Ground state of a quantum graph with three independent loops and two Dirichlet ends

The wires are AB, BF, CD, EF, DO, GO of length 1; BC, BD, CE, EG, FG of length 2. On each, the Hamiltonian is −d²/dx². At an end marked O, ψ = 0. At the vertices A to G, ψ is continuous and its outgoing slopes add up to zero. Bound the lowest level λ₁.

Bounds are rounded outwards (lower ones down, upper ones up), and the tabulated energies are rounded up. Gaps come from the printed bounds.

The total length is 16, and cutting AB would isolate a part from O, so rearrangement onto an interval with one free end gives λ₁ ≥ π²/1024 ≥ 0.00963.

The torsion function w solves −w″ = 1. Its vertex values, named after the vertices, obey Σ(own − neighbour's)/ℓ = Σℓ/2, summed over a vertex's wires, of lengths ℓ:

2A − 2B = 1
−2A + 6B − C − D − 2F = 6
−B + 4C − 2D − E = 5
−B − 2C + 5D = 4
−C + 4E − 2F − G = 5
−2B − 2E + 5F − G = 4
−E − F + 4G = 5

So (A, B, C, D, E, F, G) = (7200, 6923, 6223, 4317, 6565, 6637, 3993)/554.

wire | ℓ | w, with x from the first end | maximum | ∫w | ∫w²
AB | 1 | 3600/277 − x²/2 | 12.996 at A | 12.830 | 164.624
BC | 2 | 6923/554 + 102x/277 − x²/2 | 12.56 at x = 102/277 | 24.396 | 297.891
BD | 2 | 6923/554 − 749x/554 − x²/2 | 12.50 at B | 20.955 | 223.298
BF | 1 | 6923/554 − 9x/554 − x²/2 | 12.50 at B | 12.322 | 151.845
CD | 1 | 6223/554 − 1629x/554 − x²/2 | 11.23 at C | 9.596 | 93.070
CE | 2 | 6223/554 + 725x/554 − x²/2 | 12.09 at x = 725/554 | 23.750 | 282.132
EF | 1 | 6565/554 + 349x/554 − x²/2 | 12.05 at x = 349/554 | 11.998 | 143.967
EG | 2 | 6565/554 − 366x/277 − x²/2 | 11.85 at E | 19.724 | 198.163
FG | 2 | 6637/554 − 384x/277 − x²/2 | 11.98 at F | 19.854 | 200.939
DO | 1 | 4317/554 − 2020x/277 − x²/2 | 7.792 at D | 3.980 | 20.898
GO | 1 | 3993/554 − 1858x/277 − x²/2 | 7.208 at G | 3.687 | 17.925

For a positive function, the least value of −w″/w is a lower bound (Barta), so λ₁ ≥ 1/max w ≥ 0.07694. As a trial state, w gives λ₁ ≤ ∫w/∫w² ≈ 163.092/1794.75, at most 0.09088.

A bound on λ₂ comes from the trace of the Green function. Between vertices it is the inverse R of the conductance matrix, and 554R has the lower triangle

A: 1275
B: 721 721
C: 447 447 669
D: 323 323 357 429
E: 421 421 407 247 713
F: 503 503 381 253 515 689
G: 231 231 197 125 307 301 429

Setting ψ = 0 at all vertices lowers no level, and reduces Σ1/λₙ by T = Σℓ(Rᵤᵤ + Rᵤᵥ + Rᵥᵥ)/3 = (2717 + 3674 + 2946 + 1913 + 1455 + 3578 + 1917 + 2898 + 2838 + 429 + 429)/1662 = 12397/831. It leaves the lowest levels π²/4 and π²/4. So 1/λ₁ ≤ T + 4/π², or λ₁ ≥ 0.06525, and 1/λ₂ ≤ T + 8/π² − 1/0.09088, or λ₂ ≥ 0.211.

The energy of w is 163.092/1794.75 ≈ 0.090872, and its variance is 16/1794.75 − 0.090872² ≈ 0.000657. Temple's bound is 0.090872 − 0.000657/(0.211 − 0.090872), so λ₁ ≥ 0.08540, above Barta's 0.07694. Each further step solves −v″ = w and replaces w by v. The table gives its energy and variance, and Temple's bound both with λ₂ ≥ 0.211 and with λ₂ ≥ 0.513, which an exact count of levels proves.

step | upper | variance | lower, with 0.211 | with 0.513 | smaller gap/upper | time so far
1 | 0.090872 | 0.000657 | 0.08540 | 0.08931 | 1.7% | <1 ms
2 | 0.09060335 | 1.74×10⁻⁶ | 0.0905888 | 0.0905992 | 0.0046% | 2 ms
3 | 0.090600929 | 2.69×10⁻⁸ | 0.090600705 | 0.090600865 | 7.1×10⁻⁵% | 3 ms